Stark shift of methyl dithioformate at 50 kV/cm

Treat methyl dithioformate (SMILES CSC=S), with the dihedral S–C–S–C near 180°, as a rigid rotor with principal axes a, b and c, ignoring nuclear spin and any torsion or inversion (whose tunnelling can average away a component of a real dipole). Its calculated dipole (B3LYP/def2-SVPD) is 3.74 D along the a axis and 1.5 D along the b axis. With no angular momentum about the field, a state is a function of the field's direction n = (x, y, z) in the frame (a, b, c). In GHz, with its rounded rotational constants, a coupling of 0.5034 per D·kV/cm and L = −i n×∇ on the unit sphere,

H = 20.3 L_x² + 2.05 L_y² + 1.89 L_z² − 94.1x − 37.8y.

Bound its lowest eigenvalue E, and how well 50 kV/cm orients the dipole. All claims are about this model, not about experiment.

Bounds, including derived ones and any figure marked "at least", are rounded outwards (lower ones down, upper ones up), and the field term's minimum is rounded down. Gaps and percentages come from the printed bounds.

The field term alone gives E ≥ −101.409. To use the kinetic energy, take Barta's bound E ≥ min Hψ/ψ with ψ = exp(k·n). The linear part of this local energy is (3.94k_x − 94.1)x + (22.19k_y − 37.8)y, when k_z = 0, and the rest is −20.3(n×k)_x² − 2.05(n×k)_y² − 1.89(n×k)_z². Cancelling the linear part, with k ≈ (23.9, 1.7, 0), proves E ≥ −1229, worse than before. The better choice k = (3.9, 0.84, 0) has

Hψ/ψ ≈ −78.734x − 19.16y − 1.334x² + 12.383xy − 28.747y² − 45.504z².

Add 45.51(x² + y² + z² − 1), which is zero, and complete the squares:

44.18(x + 0.1402y − 0.8911)² + 15.9(y − 0.2556)² + 0.00582z² − 81.63.

Done in exact fractions, this gives E ≥ −81.63.

From above, k = (4.5, 0.96, 0) has |⟨n⟩| = coth 2|k| − 1/(2|k|) = 0.8913341, with |k| = 4.601261, and energy (0.8913341/4.601261)(1.97·4.5² + 11.095·0.96² − 94.1·4.5 − 37.8·0.96). Hence E ≤ −79.349.

For a convergent ladder, keep the spherical harmonics up to J, and within the rest replace the field term by its minimum, about −101.409. That lowers H and leaves only shell J + 1 coupled; higher shells lie above 1.89(J + 2)(J + 3) − 101.409. At J = 0 the coupled levels solve E = −94.1²/[3(−97.5 − E)] − 37.8²/[3(−79.2 − E)], the rest of shell 1 lies at −79.1, and the bound is the least of all these.

J | lower | Ritz (upper) | gap/|E| | time
0 | −124 | 0 | 156% | 5 ms
1 | −117 | −55 | 78% | 4 ms
2 | −106 | −72 | 43% | 5 ms
3 | −92 | −77 | 19% | 4 ms
4 | −80.8 | −79.0 | 2.3% | 5 ms
5 | −79.47 | −79.36 | 0.14% | 7 ms
6 | −79.4044 | −79.3982 | 0.0078% | 10 ms
7 | −79.40144 | −79.40115 | 0.00037% | 10 ms
8 | −79.401321 | −79.401309 | 1.5×10⁻⁵% | 10 ms
9 | −79.401317 | −79.401316 | 1.3×10⁻⁶% | 20 ms

So the exponentials miss E by 2.8% from below and 0.066% from above, and the ladder passes them at J = 4 and J = 5. Second-order perturbation theory, −(94.1²/3.94 + 37.8²/22.19)/3 = −771, is too low by at least 690. Harmonic libration about the field, with quanta 19.58 and 30.50, gives half their sum less 101.409, or −76.37, too high by at least 3.0. Taken alone, the dipole along a gives [−75.845, −75.844] and the dipole along b gives [−15.618, −15.617]; their sum is too low by at least 12.

E is concave in the field, and its slope against the relative field is −√(94.1² + 37.8²)⟨cos⟩, for the angle between dipole and field. At 49.5 and 50.5 kV/cm it is at least −78.5106 and −80.29263, against at most −79.40131 midway. So (−78.5106 + 79.40131)/0.01 ≤ √(94.1² + 37.8²)⟨cos⟩ ≤ (−79.40131 + 80.29263)/0.01, and for methyl dithioformate ⟨cos⟩ lies in [0.87834, 0.87895]. The last Ritz state has ⟨n⟩ = (0.87, 0.19, 0), uncertified, for a dipole along (0.928, 0.373, 0). The next eigenvalue of this H, 3.94 above E without a field, lies in [−51.77625, −51.77621] by the last row's matrices, which is 27.6250 to 27.6252 above it.

Gaps and ratios use the printed bounds unless stated. Intermediate decimals and uncertified values are each rounded from full precision. The comparisons with E use the table's best bounds, which are tighter than the worked exponentials'.